Proving the ground-state spin of a star with 6 arms as the repulsion varies

The seven sites have one orbital each, and the six bonds are 1–2, 1–3, 1–4, 1–5, 1–6 and 1–7. The Hamiltonian is H = −t Σ hᵢⱼ + Σ εᵢnᵢ + U Σ nᵢ↑nᵢ↓, where hᵢⱼ = Σσ (c†ᵢσ cⱼσ + h.c.) hops along a bond. Here t = 1, so energies are in units of t. The site energy εᵢ is −3 on sites 3, 4, 5, 6 and 7, and 0 elsewhere.

E(S) is the finite model's lowest energy with seven electrons and total spin S. Which spin is lowest at each point of 2 ≤ U ≤ 6?

Lower bounds are rounded down, intervals where the spin is proved are rounded inwards, and those that contain a crossing outwards. Percentages come from the printed intervals.

The one-electron levels are −4.247, −3 (four times), −0.423 and 1.670, so seven free electrons leave an open shell, with five in the four orbitals at −3. Values on a grid prove nothing in between, but each E is a minimum of functions linear in U, and so is concave. It therefore lies above the chord through any two lower bounds, between their points, and below the straight line ⟨H(U)⟩ of any one trial state, whose slope is that state's number of doubly occupied sites. The lower bounds below come from verified Cholesky factorizations (the numbers of multiplets are 784 for S = 1/2 and 48 for S = 5/2; 1.7 s in all), and the lines from the lowest state at each point, rounded upwards.

U | E(1/2) ≥ | line above E(1/2) | E(5/2) ≥ | line above E(5/2) | other spins ≥
2 | −20.2869 | −23.2016 + 1.4574U | −19.3777 | −20.7762 + 0.6993U | −20.2534
2.5 | −19.5824 | −22.9754 + 1.3573U | −19.0386 | −20.6803 + 0.6568U | −19.5340
3 | −18.9344 | −22.6197 + 1.2285U | −18.7215 | −20.5542 + 0.611U | −18.8874
3.4 | −18.4689 | −22.1878 + 1.0939U | −18.4848 | −20.4316 + 0.5727U | −18.4612
4 | −17.8863 | −21.2558 + 0.8425U | −18.1587 | −20.2149 + 0.5141U | −17.9965
6 | −16.8366 | −18.7449 + 0.3181U | −17.3160 | −19.3325 + 0.3361U | −17.0968

The lines above E(5/2) from U = 4 and 6 meet at U ≈ 4.9573, at a height of −17.6664. The nearest rival chord, under the other spins, is at −17.5659 there and clears both ends too, so S = 5/2 on that whole interval. Between U = 3 and 3.4, the chord under the other spins minus the line −22.6197 + 1.2285U above E(1/2) goes from 0.0468 to −0.0184, which gives S = 1/2 from 3 up to 3.287. Between U = 3.4 and 3, the chord under E(1/2) minus the line −20.4316 + 0.5727U above E(5/2) goes from 0.01552 to −0.2209, which gives S = 5/2 from 3.4 down to 3.374. The points were chosen one at a time, each near the middle of a long stretch that was still open. Using every interval's chords and the lines from its two ends, they decide this much:

point added | proved | share of the range left open
2 and 6 | S = 1/2 on (2, 2.04); S = 5/2 on (5.52, 6) | 87%
4 | S = 1/2 on (2, 2.1); S = 5/2 on (3.74, 6) | 41%
3 | S = 1/2 on (2, 2.36) and (2.66, 3.13); S = 5/2 on (3.58, 6) | 19%
3.4 | S = 1/2 on (2, 2.36) and (2.66, 3.36); S = 5/2 on (3.38, 6) | 8.0%
2.5 | S = 1/2 on (2, 3.367); S = 5/2 on (3.374, 6) | 0.18%

The doublet and the sextet cross somewhere in 3.367 ≤ U ≤ 3.374. At U = 3.4 their lines' slopes are 1.0939 and 0.5727, so raising U favours the sextet.